Consistent marginals for the spin-1 Kitaev–Heisenberg bond-alternating chain with single-ion anisotropy and a field along x

Each cell n ∈ ℤ has spins aₙ and bₙ of length 1 (ħ = 1), and

H = Σₙ [−aₙ·bₙ + 2 (aˣₙbˣₙ + bᶻₙaᶻₙ₊₁) + 0.25 [bₙ·aₙ₊₁ + (aᶻₙ)² + (bᶻₙ)²] − aˣₙ − bˣₙ].

Bound the ground-state energy per cell, e, by requiring a cluster's density matrix to look translation invariant.

Gaps and percentages come from the printed, rounded numbers, unless stated otherwise.

On the consecutive sites a₁, b₁, a₂, b₂ (written a₁…b₂), sharing each term equally among its copies gives

K = −(1/2) (a₁·b₁ + a₂·b₂ + aˣ₁ + aˣ₂ + bˣ₁ + bˣ₂) + aˣ₁bˣ₁ + aˣ₂bˣ₂ + (1/4) b₁·a₂ + 2 bᶻ₁aᶻ₂ + (1/8) [(aᶻ₁)² + (aᶻ₂)² + (bᶻ₁)² + (bᶻ₂)²],

whose translates add up to H. The lowest of the 81 levels of K is −3.39914. So e ≥ −3.3992 (bounds are verified and rounded outwards). Averaged over translations, the true state has the same reduced density matrix (marginal) on a₁b₁ and a₂b₂, and minimizing ⟨K⟩ under that condition raises the bound to −3.1840. To see what matters, each row below requires one more operator to have the same mean on all its copies in the cluster. Each was picked for its gain and simplicity, from up to 13 tried at that step.

operator | copies' means in the previous optimal density matrix | e ≥ | part of the full gain so far
aˣₙ | 0.66, 0.01 | −3.2704 | 60%
bˣₙ | 0.11, 0.63 | −3.1870 | 99%

The multipliers of these conditions add terms that cancel between translates. Rounded, they give the certificate

K′ = −0.5 a₁·b₁ − 0.5 a₂·b₂ + aˣ₁bˣ₁ + aˣ₂bˣ₂ + 0.25 b₁·a₂ + 2 bᶻ₁aᶻ₂ + 0.125 (aᶻ₁)² + 0.125 (aᶻ₂)² + 0.125 (bᶻ₁)² + 0.125 (bᶻ₂)² − 0.25 aˣ₁ − 0.75 aˣ₂ − 0.75 bˣ₁ − 0.25 bˣ₂.

The lowest of the 81 levels of K′ is −3.1907004. So e ≥ −3.19071. The last row's −3.1870 uses the multipliers before rounding, and the full −3.1840 uses all the conditions, in separate certificates.

On a₁…a₃, equal shares give −3.2563, and equal marginals on a₁b₁a₂ and a₂b₂a₃ give −3.1761.

operator | copies' means in the previous optimal density matrix | e ≥ | part of the full gain so far | lost if only this row is dropped (from unrounded values)
(aᶻₙ)² | 0.86, 0.95, 0.95 | −3.2344 | 27% | 8%
aˣₙ | 0.17, 0.13, 0.36 | −3.2013 | 69% | 67%
bₙ·aₙ₊₁ | −0.95, −1.24 | −3.1916 | 81% | 9%
aʸₙbʸₙ | 0.225, 0.190 | −3.1862 | 87% | 0.8%
aˣₙbˣₙ | −0.169, −0.133 | −3.1830 | 91% | 7%
bᶻₙaᶻₙ₊₁ | −0.870, −0.879 | −3.18201 | 93% | 4%
aₙ·bₙ | 0.963, 0.951 | −3.1796 | 96% | 3%

Rounded, the multipliers of these conditions give

K″ = −0.08 a₁·b₁ − 0.92 a₂·b₂ + 0.44 aˣ₁bˣ₁ + 1.56 aˣ₂bˣ₂ + 0.2 b₁·a₂ + 0.05 b₂·a₃ + 1.56 bᶻ₁aᶻ₂ + 0.44 bᶻ₂aᶻ₃ − 0.04 (aᶻ₁)² − 0.15 (aᶻ₂)² + 0.44 (aᶻ₃)² + 0.125 (bᶻ₁)² + 0.125 (bᶻ₂)² − 0.12 aˣ₁ − 0.86 aˣ₂ − 0.02 aˣ₃ − 0.5 bˣ₁ − 0.5 bˣ₂ − 0.26 aʸ₁bʸ₁ + 0.26 aʸ₂bʸ₂.

The lowest of the 243 levels of K″ is −3.17995. So e ≥ −3.1800. The last row's −3.1796 uses the multipliers before rounding, and the full −3.1761 uses all the conditions, in separate certificates.

Matrix-product states of bond dimension χ give e ≤ −3.1695 (χ = 2) and −3.1742 (χ = 4 to 32). The best product state found has −2.9853, so the correlation energy is about 0.1889. The table's three lower bounds impose no condition, equal means for the terms of H, and equal marginals. The gap from the third to −3.1742 is given relative to the correlation energy.

best cluster tried of each length | states | no condition | terms of H | marginals | gap | time
a₁b₁a₂ | 27 | −3.336 | −3.265 | −3.264 | 48% | 0.3 s
a₁…b₂ | 81 | −3.3992 | −3.187 | −3.1840 | 5.2% | 0.05 s
a₁…a₃ | 243 | −3.2563 | −3.1797 | −3.1761 | 1.0% | 1 s

Hence −3.1761 ≤ e ≤ −3.1742. The lower bound comes from the marginals on a₁…a₃, by a separate certificate that is not printed. On a₁…a₃, operators outside H close 65% of the gap left at −3.1797.

uncertified mean | optimum on 4 spins | on 5 | trial state
aₙ·bₙ | 0.959 | 0.959 | 0.961
aˣₙbˣₙ | −0.141 | −0.139 | −0.136
bₙ·aₙ₊₁ | −0.978 | −0.960 | −0.947
bᶻₙaᶻₙ₊₁ | −0.871 | −0.878 | −0.880
(aᶻₙ)² | 0.933 | 0.939 | 0.940
(bᶻₙ)² | 0.933 | 0.939 | 0.940
aˣₙ | 0.212 | 0.207 | 0.207
bˣₙ | 0.212 | 0.206 | 0.207

The optimum has entropy 0.56 bits on a₁…b₂ but 1.10 on a₁b₁, a drop that no translation-invariant state can have. On a₁…a₃ the drop is 0.46 bits.

With coefficient g on O = aˣₙ + bˣₙ, equal marginals within a₁…a₃ and freshly optimized trial states with χ ≤ 16 give:

g | e ≥ | e ≤ | product state | gap | ⟨O⟩ at the optimum | in the trial state
−0.25 | −2.9852 | −2.9820 | −2.7647 | 1.5% | 0.103 | 0.101
−0.5 | −3.0237 | −3.0201 | −2.8088 | 1.7% | 0.203 | 0.204
−1 | −3.1761 | −3.1742 | −2.9853 | 1.0% | 0.413 | 0.414
−1.5 | −3.43702 | −3.43608 | −3.27949 | 0.60% | 0.635 | 0.635
−2 | −3.8131 | −3.8118 | −3.6914 | 1.1% | 0.870 | 0.870